Searching for the best lower bound from a fixed number of operators: 5 electrons in 4 orbitals of H₃C···Cl···OCHO with Cl 2.19 Å from C2 and 2.09 Å from O6

The reacting complex H₃C···Cl···OCHO, with Cl 2.19 Å from C2 and 2.09 Å from O6, in a straight line. Its heavy atoms lie in the xy plane. We keep 5 electrons in 4 localized ROHF/6-31G orbitals of the doublet, and freeze the other 44. Filled in the mean field: 1 = σ(Cl–C2), 2 = pz(Cl). Half filled: 3 = p(O6). Empty: 4 = σ*(Cl–C2).

Let a_p and b_p remove an up and a down electron from orbital p, and E_pq = a_p†a_q + b_p†b_q. Then H = Σ h_pq E_pq + ½ Σ (pq|rs) (E_pq E_rs − δ_qr E_ps) is defined by these rounded integrals, with h_pq = h_qp and (pq|rs) = (qp|rs) = (rs|pq). Any others are set to zero. That can drop small repulsion integrals, apart from their mean field, which we add to h. With that and the rounding, this H is only a model of the active space. Energies are in millihartree.
h11 = −1997, h22 = −1987, h33 = −1564, h44 = −1463, h13 = 30, h14 = −286, h34 = −10
(11|11) = 447, (11|22) = 397, (11|33) = 254, (11|44) = 428, (22|22) = 525, (22|33) = 253, (22|44) = 344, (33|33) = 700, (33|44) = 221, (44|44) = 490
(12|12) = 21, (13|13) = 42, (14|14) = 125, (23|23) = 4, (24|24) = 13, (34|34) = 30
(11|13) = 41, (11|14) = 34, (11|34) = −16, (22|13) = 21, (22|14) = 110, (22|34) = 13, (33|13) = −114, (33|14) = 32, (33|34) = 87, (44|13) = 56, (44|14) = −46, (44|34) = −45
(12|24) = 16, (13|14) = −17, (13|34) = −30, (14|34) = 38

E₀ is the lowest energy of this finite-basis H for 5 electrons with total spin 1/2. ⟨H⟩ is linear in the moments γ_pq = ⟨E_pq⟩ and Γ(pq|rs) = ⟨E_pq E_rs⟩ − δ_qr γ_ps, the spin-free one- and two-electron reduced density matrices (RDMs). As H is real, we can take the state to be real, with γ_pq = γ_qp and Γ(pq|rs) = Γ(rs|pq) = Γ(qp|sr). Minimizing ⟨H⟩ over all values of the moments that meet a chosen set of necessary conditions is a semidefinite program, and gives a lower bound (the variational 2-RDM method, or bootstrap).

Our operators are the excitations E_pq, the triplet excitations M_pq = √6 b_p†a_q, the singlet pairs S_pq = b_q a_p + b_p a_q, the triplet pairs T_pq = √6 a_q a_p, the hole pairs S† and T†, and c_p = √2 a_p and c†. The square roots only clear fractions. Averaging a state over all directions of its spin leaves γ and Γ unchanged, so we always do so, for trial states too. Then γ and Γ determine the averages of our operators' products. Normal ordering gives
⟨E_pq†E_rs⟩ = δ_pr γ_qs + Γ(qp|rs)
⟨M_pq†M_rs⟩ = 3δ_pr γ_qs − Γ(qp|rs) − 2Γ(qs|rp)
⟨S_pq†S_rs⟩ = Γ(pr|qs) + Γ(ps|qr)
⟨T_pq†T_rs⟩ = Γ(pr|qs) − Γ(ps|qr)
For holes, add 2δ_pq w_rs + 2δ_rs w_pq − δ_ps w_rq − δ_rq w_ps to each Γ(pq|rs), where w = δ − γ.

The N-representability conditions that we impose are:
- Sum rules, two for the number of electrons and one for the total spin: R = Σ γ_pp − 5, R_pq = Σ_r Γ(pq|rr) − 4γ_pq and V = Σ Γ(pq|qp) + 4 are zero.
- Box bounds: 0 ≤ γ_pp ≤ 2, 0 ≤ Γ(pp|qq) ≤ 4, and any other γ is within ±1 and Γ within ±2.
- ⟨A†A⟩ ≥ 0 for each single operator A above.
- The square O†O has ⟨O†O⟩ ≥ 0 for every real combination O of the operators in a chosen basis, so that their moment matrix ⟨A†B⟩ is positive semidefinite. It has a block for each type of operator, and the constant 1 counts as type E. Complete blocks give the P (S, T), Q (S†, T†) and G (E, M) conditions.

This H is small enough to diagonalize, so we do that first. To make a trial state, we take the main kets of the exact lowest state, and optimize and round their amplitudes. This trial state, which we don't normalize, gives an upper bound. In its kets, pq creates the singlet pair a_p†b_q† + a_q†b_p†, pp creates a_p†b_p†, and a lone p creates a_p†.
ψ = 200|11 22 3⟩ − 32|22 44 3⟩ + 25|13 22 4⟩ − 13|11 22 4⟩ + 11|22 44 1⟩ + 7|14 22 3⟩ + 5|22 33 1⟩ − 5|22 33 4⟩
Its energy is U ≈ −6074.162, and its correlation energy, counted from its first ket, is 28. The orbitals hold 1.92, 2.00, 0.99 and 0.08 electrons, each rounded separately. By the gap we mean U minus the lower bound, and by a gain or loss a rise or fall of the lower bound. We also solve with complete blocks beforehand, and use that bound and E₀ to judge our progress and decide when to stop.

We start with the operators that come nearest to annihilating ψ, those whose ⟨A†A⟩ in ψ is under 0.1 times its average over all states with this number and spin:
Block E: E14, E21, E23, E24, E34, E44
Block M: M11, M13, M21, M22, M23, M24, M34, M44
Block S: S14, S33, S34, S44
Block S†: all but S11†, S13†, S34† and S44†
Block T: T14, T34
Block T†: all but T13† and T34†
Block c: c4
Block c†: c2†
The bound is then −7345.

We may add 11 operators, and want the smallest gap. We first choose them greedily. At each step we look for single operators or small groups that would rule out the current minimizer, and shortlist them, mainly by cheap estimates that use ψ. We try each candidate by solving again, and keep the one that raises the bound most per operator. Those that we show or work through are picked afterwards: the winner, and a sample that favours large gains and violations. Choices are made before rounding, and ties or very near ties are broken arbitrarily. Gains, losses and computed bounds follow from the rounded gaps, so a very small gain or loss shows as zero. Moments, matrix entries, weights and other diagnostics are each rounded from unrounded values, so they can disagree in the last digits, or show as zero when small. Numbers are computed in floating point unless they are called proved. Proved bounds are rounded outwards, and the windows between them come from the printed numbers, as do percentages. By the minimizer we mean the optimal moments, taken near their analytic centre if they aren't unique.

The dual solution is a certificate: it writes ⟨H⟩ as the bound plus nonnegative terms, such as weighted squares. A term's slack is its value in ψ, so the slacks add up to the gap and show where the bound, or ψ, falls short. In a tight certificate, an operator's square can therefore have a large weight only if the operator nearly annihilates ψ. A certificate's split into squares isn't unique, so squares that we quote in different places can come from different splits.

Step 1. The gap is 1271. We try 32 candidates, and show 10.
Terms with most slack, taking at most one from each block: 114(2 − Γ(13|33)) has 231; 125(2 + Γ(14|14)) has 212; 76(2 + Γ(14|34)) has 148.
(a) The minimizer has Γ(13|33) = 2 (−0.03 in ψ; coefficient −228 in ⟨H⟩, counting every term with this moment), γ13 = −0.70 (−0.05 in ψ; coefficient 60 in ⟨H⟩), γ11 = 1.40, γ33 = 1.35, Γ(11|33) = 1.51, Γ(13|31) = −0.75 and Γ(33|33) = 0.73. For O = S13† − S33†,
⟨O†O⟩ = [2 − γ11 − γ33 + Γ(11|33) + Γ(13|31)] + [4 − 4γ33 + 2Γ(33|33)] − 2[2Γ(13|33) − 2γ13] = 0.01 + 0.06 − 10.80 = −10.73, against less than 0.1 in ψ.
Adding S13† would constrain Γ(13|33) and γ34, whose box-bound terms have slack 231 + 2 = 233. It gains 517.
(b) The minimizer has Γ(14|34) = −2 (−0.05 in ψ; coefficient 76 in ⟨H⟩), Γ(33|44) = 1.90 (0.07 in ψ), γ44 = 1.25, Γ(11|44) = 1.59, Γ(14|41) = −0.80 and Γ(34|43) = −0.09. For O = M34 − 0.9 M41,
⟨O†O⟩ = [3γ44 − 2Γ(33|44) − Γ(34|43)] + 0.81[3γ11 − 2Γ(11|44) − Γ(14|41)] + 5.4Γ(14|34) = 0.04 + 1.47 − 10.80 = −9.29, against 4.5 in ψ.
Adding M41 would constrain Γ(14|34), Γ(13|14) and γ14, whose box-bound terms have slack 148 + 68 + 29 = 245. It gains 209.
Gains from other candidates: E12 → 30; E33 → 10; E41 → 294; M33 → 257; S11 → 314; S13 → 414; S11† and S44† → 447; S44† → 66.
We keep S13†, which puts a singlet pair into σ(Cl–C2) and p(O6).

In tables, O combines the new operators, and perhaps some already in the basis, so that its square has a negative average at the minimizer.

Step 2. The gap is 754. We try 31 candidates, and show 6.
Terms with most slack: 125(2 + Γ(14|14)) has 212; 76(2 + Γ(14|34)) has 148; 60(2 − Γ(13|34)) has 106.
The off-diagonal moments that lower the minimizer's energy most, relative to ψ, are γ14 = 1 (−0.04 in ψ; coefficient −572 in ⟨H⟩), Γ(13|33) = 1 (−0.03 in ψ; coefficient −228 in ⟨H⟩), Γ(14|14) = −2 (−0.30 in ψ; coefficient 125 in ⟨H⟩) and Γ(14|34) = −2 (−0.05 in ψ; coefficient 76 in ⟨H⟩).
The minimizer has Γ(14|34) = −2 (−0.05 in ψ; coefficient 76 in ⟨H⟩), γ11 = 2, γ33 = 1, γ44 = 0, Γ(11|33) = 2, Γ(13|31) = −1 and Γ(44|44) = 0. For O = S13† + 0.6 S44†,
⟨O†O⟩ = [2 − γ11 − γ33 + Γ(11|33) + Γ(13|31)] + 0.36[4 − 4γ44 + 2Γ(44|44)] + 2.4Γ(14|34) = 0.00 + 1.44 − 4.80 = −3.36, against 1.3 in ψ.
Adding S44† would constrain Γ(14|34), Γ(24|24) and γ14, whose box-bound terms have slack 148 + 26 + 25 = 199. It gains 193.
Other candidates:
add | O | ⟨O†O⟩ | in ψ | gain
E41 | E14 + 0.6 E41 | −1.7 | 0.37 | 358
S11 | S11 + S33 − S34 | −12 | 3.8 | 356
S13 | S34 − 0.9 S13 | −6.4 | 0.52 | 195
S11† | S11† + S22† | −8.0 | 0.10 | 130
S11†, S34†, S44† | S11† + 0.8 S22† + 0.7 S44† − 0.6 S34† | −21 | 1.3 | 727
We keep E41, which moves an electron from σ(Cl–C2) to σ*(Cl–C2). The new certificate has E41 in the square of E14 + 0.61 E34 + 0.57 E41 − 0.24 E44, with weight 109, and its cross terms with E41 supply all of the coefficient 125 of Γ(14|14) in ⟨H⟩.

Step 3. The gap is 396. We try 32 candidates, and show 7.
Slack in each block or other part of the certificate, leaving out any that rounds to zero: box bounds 338, single operators 4, E 39, M 10, S 3, S† 1, T† 1.
Terms with most slack: 60(2 − Γ(13|34)) has 106; 42(2 + Γ(13|13)) has 84; 34(2 − Γ(13|14)) has 68.
Off the diagonal, the energy is lowered most by Γ(13|33) = 1.03 (−0.03 in ψ; coefficient −228 in ⟨H⟩), Γ(11|14) = −2 (−0.05 in ψ; coefficient 68 in ⟨H⟩), Γ(13|34) = 2 (0.23 in ψ; coefficient −60 in ⟨H⟩) and Γ(13|13) = −2 (0.00 in ψ; coefficient 42 in ⟨H⟩).
The minimizer has Γ(12|12) = −2 (0.00 in ψ; coefficient 21 in ⟨H⟩), γ11 = 1.85, γ22 = 1.73, Γ(11|11) = 1.71 and Γ(22|22) = 1.46. For O = S11† + S22†,
⟨O†O⟩ = [4 − 4γ11 + 2Γ(11|11)] + [4 − 4γ22 + 2Γ(22|22)] + 4Γ(12|12) = 0.02 + 0.00 − 8.00 = −7.98, against 0.10 in ψ.
Adding S11† would constrain Γ(13|13), Γ(12|12) and Γ(11|14), whose box-bound terms have slack 84 + 42 + 1 = 127. It gains 138.
Other candidates:
add | O | ⟨O†O⟩ | in ψ | gain
E12 | E12 + E21 | −3.8 | 0.08 | 42
E13 | E13 − 0.7 E41 | −1.7 | 1.0 | 66
E22 | E34 + 0.5 E22 | −0.82 | 0.90 | 4
M12 | M12 − M21 | −11 | 0.2 | 42
M31 | M34 + 0.8 M31 | −8.3 | 1.5 | 89
S11 | S11 + 0.9 S14 + 0.9 S33 | −10 | 3.7 | 133
We keep S11†, which puts a singlet pair into σ(Cl–C2).

Step 4. The gap is 258.3. We try 31 candidates, and show 11.
Terms with most slack: 60(2 − Γ(13|34)) has 106; 34(2 − Γ(13|14)) has 68; the square of E14 + 0.61 E34 + 0.55 E41 − 0.26 E44 with weight 114 has 36.
(a) The minimizer has Γ(13|14) = 2 (0.01 in ψ; coefficient −34 in ⟨H⟩), Γ(11|11) = 1.75, Γ(33|44) = 0.41 and Γ(34|43) = 0.01. For O = S34 − 0.7 S11,
⟨O†O⟩ = [Γ(33|44) + Γ(34|43)] + 0.98Γ(11|11) − 2.8Γ(13|14) = 0.42 + 1.72 − 5.60 = −3.46, against 1.9 in ψ.
Adding S11 would constrain Γ(13|14), whose box-bound term has slack 68. It gains 73.0.
(b) The minimizer has γ11 = 1.87, γ33 = 1.04 and γ44 = 0.32. For O = S11† − 0.9 S34†,
⟨O†O⟩ = [4 − 4γ11 + 2Γ(11|11)] + 0.81[2 − γ33 − γ44 + Γ(33|44) + Γ(34|43)] − 3.6Γ(13|14) = 0.02 + 0.86 − 7.20 = −6.32, against 0.84 in ψ.
Adding S34† would constrain Γ(13|34) and Γ(13|14), whose box-bound terms have slack 106 + 68 = 174. It gains 165.8.
(c) The minimizer has Γ(22|34) = −2 (−0.15 in ψ; coefficient 26 in ⟨H⟩), γ22 = 1.77 and Γ(22|22) = 1.55. For O = E34 + 0.5 E22,
⟨O†O⟩ = [γ44 + Γ(34|43)] + 0.25[γ22 + Γ(22|22)] + Γ(22|34) = 0.33 + 0.83 − 2.00 = −0.84, against 0.90 in ψ.
Adding E22 would constrain Γ(22|34), whose box-bound term has slack 2. It gains 2.9.
Gains from other candidates: the constant → 2.2; E13 → 62.7; E31 → 125.2; M33 → 3.6; M41 → 72.3; S44† → 56.8; T13 → 12.9; T13† → 9.1.
We keep S34†, which puts a singlet pair into p(O6) and σ*(Cl–C2). To see why S13† and S34† go together, note that S13†|13 22 4⟩ = 2 S34†|11 22 3⟩ and S13†|14 22 3⟩ = −S34†|11 22 3⟩. In ψ, |13 22 4⟩, |14 22 3⟩ and |11 22 3⟩ have amplitudes 25, 7 and 200, so they cancel in S13† − 0.21 S34†. Its square averages to 0.020 in ψ, against 0.071 for S13† alone. The new certificate has S34† in the square of S13† − 0.56 S34† + 0.28 S11† − 0.03 S14† + …, with weight 54, and its cross terms with S34† supply all of the coefficient −60 of Γ(13|34) in ⟨H⟩.

Steps 5 to 9, showing only what we keep:
step | gap | add | O | ⟨O†O⟩ | in ψ | gain
5 | 92.5 | S44† | S22† + 0.7 S44† | −4.4 | 1.9 | 68.7
6 | 23.77 | S11 | S44 − 0.7 S14 + 0.3 S11 | −0.34 | 0.10 | 12.53
7 | 11.24 | S13 | S34 − 0.5 S44 − 0.4 S13 | −0.18 | 0.073 | 6.86
8 | 4.38 | M14, M33, M41 | M14 − 0.2 M41 + 0.1 M33 | −0.040 | 0.030 | 1.99
9 | 2.388 | M43 | M14 − 0.16 M41 + 0.1 M33 − 0.1 M43 | −0.010 | 0.013 | 0.606

With 11 operators added, the bound is −6075.944 and the gap is 1.782.

Later choices can make earlier ones redundant, so we next try swaps. We take out each of the added operators in turn, try up to 20 likely others in its place, and list the best of them. For up to seven rounds we make the best swap, unless it gains very little. After the first round, a table may show only the best swap and a random sample of the others.

Swap 1. The gap is 1.782.
Slack by part: M 0.60, S 0.27, S† 0.91.
take out | gap without it | put in | gap then
E41 | 1.782 | S22 | 1.673
M14 | 4.28 | T13† | 3.91
M33 | 3.83 | S22 | 3.62
M41 | 4.31 | T13† | 3.91
M43 | 2.388 | S22 | 2.232
S11 | 7.20 | M31 | 6.53
S13 | 3.80 | T13† | 3.68
S11† | 58.4 | M12 | 17.17
S13† | 68.2 | M31 | 44.6
S34† | 4.79 | M31 | 2.676
S44† | 32.8 | S22 | 7.54
We swap E41 for S22.

Swap 2. The gap is 1.673.
take out | gap without it | put in | gap then
M14 | 4.09 | T13† | 3.70
M33 | 3.62 | M31 | 3.51
M41 | 4.12 | T13† | 3.70
M43 | 2.232 | E42 | 2.224
S11 | 7.14 | M31 | 6.48
S13 | 3.70 | T13† | 3.58
S22 | 1.782 | M31 | 1.701
S11† | 36.0 | M12 | 16.31
S13† | 68.1 | M31 | 44.5
S34† | 4.65 | M31 | 2.567
S44† | 7.54 | M31 | 6.74
These swaps would gain very little, if anything, so we stop.

A greedy search favours the blocks that it has already opened. So for each block that lacks more than 4 operators at the start, we also try filling it first, and using the others only once it stops gaining. In both stages we undo any last steps that gain little per operator. These are the operators picked, with the gap after each:
Block E first: E41 → 977; E31 → 783; E11, E13 and E33 → 121.9; E12 → 82.2; E43 → 56.9; E42 → 35.3; the constant → 28.68; S11 → 17.66; S13† → 12.98.
Block M first: M33 → 1014; M41 → 714; M14 → 432; M31 → 229.3; M43 → 187.7; M12 → 146.6; M42 → 123.9; M32 → 119.8; S13† → 23.72; S11 → 14.74; S34† → 10.80.
Block S first: S13 → 857; S11 → 404; S22 → 336; S12, S23 and S24 → 269.4; S13† → 92.9; S44† → 54.5; S11† → 11.87; S34† → 4.18; T13† → 3.70.
We also try a beam search, with a tighter shortlist. It extends each basis by only its most promising candidates, and keeps the best four such bases of each size, counting those with equal gaps as one. It picks these, with the gap after each: S13† → 754; S11 → 398; S44† → 221.1; S34† → 75.9; S11† → 11.31; S13 → 4.38; M14, M33 and M41 → 2.388; M43 → 1.782; S22 → 1.673.

We can also work downwards, by completing blocks and then repeatedly dropping the new operators that the certificate needs least, until few enough are left:
blocks completed | new operators | gap with them all | left after pruning | gap
all | 41 | 1.183 | E11, E33, M14, M33, M41, M43, S11, S11†, S13†, S34†, S44† | 3.33

The best choice that we kept is M14, M33, M41, M43, S11, S13, S22, S11†, S13†, S34† and S44†, with a gap of 1.673 against the greedy 1.782. It has 10 operators in common with the greedy choice.

Completing every block, which gives all of P, Q and G, would leave a gap of 1.183. Adding the T1 and T2 conditions as well, ⟨O†O + OO†⟩ ≥ 0 for every cubic O, would leave 0.138.

For a proof in whole numbers, we take the conditions that we chose, and leave out operators or split blocks wherever that loses little. We then search for whole numbers near their sum-of-squares certificate for 100⟨H⟩, by lattice reduction and simulated annealing, having found nothing good enough for 10⟨H⟩, 20⟨H⟩ or 40⟨H⟩. Each Gram matrix Z below is given by its lower triangle. It is positive semidefinite, since in Gaussian elimination every pivot is positive, and so Σ Z_AB ⟨A†B⟩ ≥ 0.

E24: 1548
E21: −1114 810
Pivots: 1548, 8.3

M14: 8475
M41: −1318 205
M44: 1281 −199 202
M33: 1016 −158 154 122
M43: −450 70 −68 −54 24
Pivots: 8475, 0.03, 6.8, 0.18, 0.08

S34: 5716
S33: 4576 5448
S44: −2293 683 4520
S14: 3714 2184 −2631 2799
S13: −715 −210 804 −628 164
S11: −376 117 748 −432 133 124
S22: −29 32 91 −45 15 15 2
Pivots: 5716, 1785, 46, 20, 0.25, 0.004, 0.06

S14†: 20835
S33†: −3684 13039
S22†: 845 68 7213
S13†: −1072 −6425 −15 6326
S11†: −539 933 510 982 1937
S34†: 156 −357 29 −569 −474 214
S44†: −717 67 234 421 400 −109 111
Pivots: 20835, 12388, 7175, 2736, 1122, 0.21, 0.08

S23†: 7744
S12†: 115 5471
S24†: 600 4186 3244
Pivots: 7744, 5469, 7.3

T23†: 5054
T12†: −115 1891
T24†: 600 −1472 1202
Pivots: 5054, 1888, 4.5

Single squares, with |O|² = O†O: 164|T14†|²
Sum rules: −77088 R + 19373 R11 + 3740 R13 + 10684 R14 + 12965 R22 − 463 R33 + 200 R34 + 16989 R44 − 1145 V
Subtract the averages of all these from 100⟨H⟩. For example, these coefficients of 100⟨H⟩ split as follows:
γ14: −57200 = −2228 (E) − 1194 (M) − 2210 (S†) − 8832 (T†) − 42736 (sum rules)
Γ(12|21): 2100 = 810 (E) + 5471 (S†) − 1891 (T†) − 2290 (sum rules)
Γ(13|31): 4200 = 164 (S) + 6326 (S†) − 2290 (sum rules)
Γ(14|14): 12500 = 7908 (M) + 2992 (S) + 1600 (S†)
Γ(14|22): 22000 = 8372 (S†) + 2944 (T†) + 10684 (sum rules)
Every moment cancels, and the remainder is −607594.
So E₀ ≥ −607594/100. The computed bound was −6075.835, so this shorter proof gives up 0.105.

With the trial state, we have proved −6075.940 ≤ E₀ ≤ −6074.162, a window of 1.778, or 6.4% of ψ's correlation energy. Our earlier diagonalization gave E₀ ≈ −6074.298, so the lower bound is off by 1.642 and the upper by 0.136.